The magnetization curve of the spin-½ Heisenberg cross-coupled ladder

Each cell n ∈ ℤ has spins aₙ and bₙ of length ½ (ħ = 1), and

H = H₀ − h Sᶻ_total, with H₀ = Σₙ [aₙ·aₙ₊₁ + bₙ·bₙ₊₁ + aₙ·bₙ + 0.5 (aₙ·bₙ₊₁ + bₙ·aₙ₊₁)].

Bound M, the ground state's Sᶻ per cell, for h ≥ 0.

Bounds on energies, M and h are rounded outwards (lower ones down, upper ones up). Widths come from the printed bounds.

Let e(h) be the ground-state energy per cell. At h = 0.75, the translates of

K = 0.5 a₁·a₂ + 0.5 a₂·a₃ + b₁·b₂ + 0.5 a₁·b₁ + 0.5 a₂·b₂ + 0.5 a₁·b₂ + 0.5 b₁·a₂ − 0.12 aᶻ₁ − 0.51 aᶻ₂ − 0.12 aᶻ₃ − 0.375 bᶻ₁ − 0.375 bᶻ₂

add up to H. The lowest sectors of K begin at −0.125 for total Sᶻ = −3/2 (5 states), −1.292 for −½ (10), −1.2954 for ½ (10) and −0.875 for 3/2 (5). So e(0.75) ≥ −1.296.

Below, L ≤ e comes in the same way from clusters of up to eleven spins, with optimized weights. These are separate certificates, which are not printed, and L(0.75) = −1.013 improves on the bound from K. A matrix-product state with ⟨H₀⟩ ≤ ε and magnetization m (both rounded safely) gives e ≤ U = ε − hm, rounded up. Reversing all spins shows that M ≥ 0 for h > 0. A ground state at h is a trial state at h′, so (h′ − h)M ≤ U(h) − L(h′), and the best h′ on each side gives the last column. A cluster certificate proves M = 1 for h > 3.001.

h | ε | m | U | L | proved M
0 | −0.9522 | 0 | −0.9522 | −0.969 | within ±0.072
0.25 | −0.9522 | 0 | −0.9522 | −0.974 | 0 to 0.13
0.5 | −0.9311 | 0.0444 | −0.9533 | −0.988 | 0 to 0.20
0.75 | −0.8793 | 0.1291 | −0.9761 | −1.013 | 0.009 to 0.27
1 | −0.8216 | 0.1951 | −1.0167 | −1.052 | 0.05 to 0.33
1.25 | −0.7465 | 0.2618 | −1.0737 | −1.108 | 0.12 to 0.39
1.5 | −0.649 | 0.3327 | −1.148 | −1.177 | 0.19 to 0.45
1.75 | −0.5274 | 0.4074 | −1.2403 | −1.264 | 0.26 to 0.52
2 | −0.3893 | 0.4811 | −1.3515 | −1.372 | 0.35 to 0.59
2.25 | −0.2402 | 0.5513 | −1.4806 | −1.497 | 0.43 to 0.65
2.5 | −0.0564 | 0.6286 | −1.6279 | −1.644 | 0.52 to 0.71
2.75 | 0.2049 | 0.7278 | −1.7965 | −1.8043 | 0.61 to 0.82
3 | 1.00001 | 1 | −1.99999 | −2.00001 | 0.78 to 1
3.25 | 1 | 1 | −2.25 | −2.25 | 1

The trial states stay at m ≈ 0 from h = 0 to 0.25, but with U − L up to 0.0218 there, M is held only loosely. The trial state at h = 0 has, averaged over n, ⟨aₙ·aₙ₊₁⟩ = −0.354, ⟨bₙ·bₙ₊₁⟩ = −0.354, ⟨aₙ·bₙ⟩ = −0.433, ⟨aₙ·bₙ₊₁⟩ = 0.190 and ⟨bₙ·aₙ₊₁⟩ = 0.190.

At h = 0.25, the rows 0 and 0.75 give (−0.969 + 0.9522)/0.25 ≤ M ≤ (−0.9522 + 1.013)/0.5. That interval depends on the cluster (a run of sites in the order a₁, b₁, a₂, …) as follows. The row a₁…a₃ beats the −1.296 of K on the same cluster, because K has simple weights in place of the optimal ones.

best of up to three clusters of each length, by the sum of both L | L(0) | L(0.75) | M(0.25) | width, as a part of saturation | time
a₁…b₂ | −1.50001 | −1.50001 | 0 to 1 | 100% | 0.04 s
a₁…a₃ | −1.25001 | −1.295 | 0 to 0.69 | 69% | 0.09 s
a₁…b₃ | −1.023 | −1.086 | 0 to 0.27 | 27% | 0.09 s
a₁…a₄ | −1.022 | −1.07 | 0 to 0.24 | 24% | 0.1 s
a₁…b₄ | −1.021 | −1.041 | 0 to 0.18 | 18% | 0.6 s
a₁…a₅ | −0.993 | −1.035 | 0 to 0.17 | 17% | 2 s
a₁…b₅ | −0.971 | −1.02 | 0 to 0.14 | 14% | 3 s
first table (up to 11 spins) | −0.969 | −1.013 | 0 to 0.13 | 13% | 5 s

The rounded table can't prove an exactly flat plateau, but it limits how wide one can be. A state of magnetization M has ⟨H₀⟩ ≥ L + hM for every row of the first table. To be a ground state it must lie at or below every trial energy, which is possible only between the fields listed here for chosen values of M.

M | ⟨H₀⟩ ≥ | lowest h | highest h
0 | −0.969 | 0 | (−0.8793 + 0.969)/0.1291 ≤ 0.70
1/2 | −0.372 | (−0.372 + 0.5274)/(0.5 − 0.4074) ≥ 1.67 | (−0.0564 + 0.372)/(0.6286 − 0.5) ≤ 2.46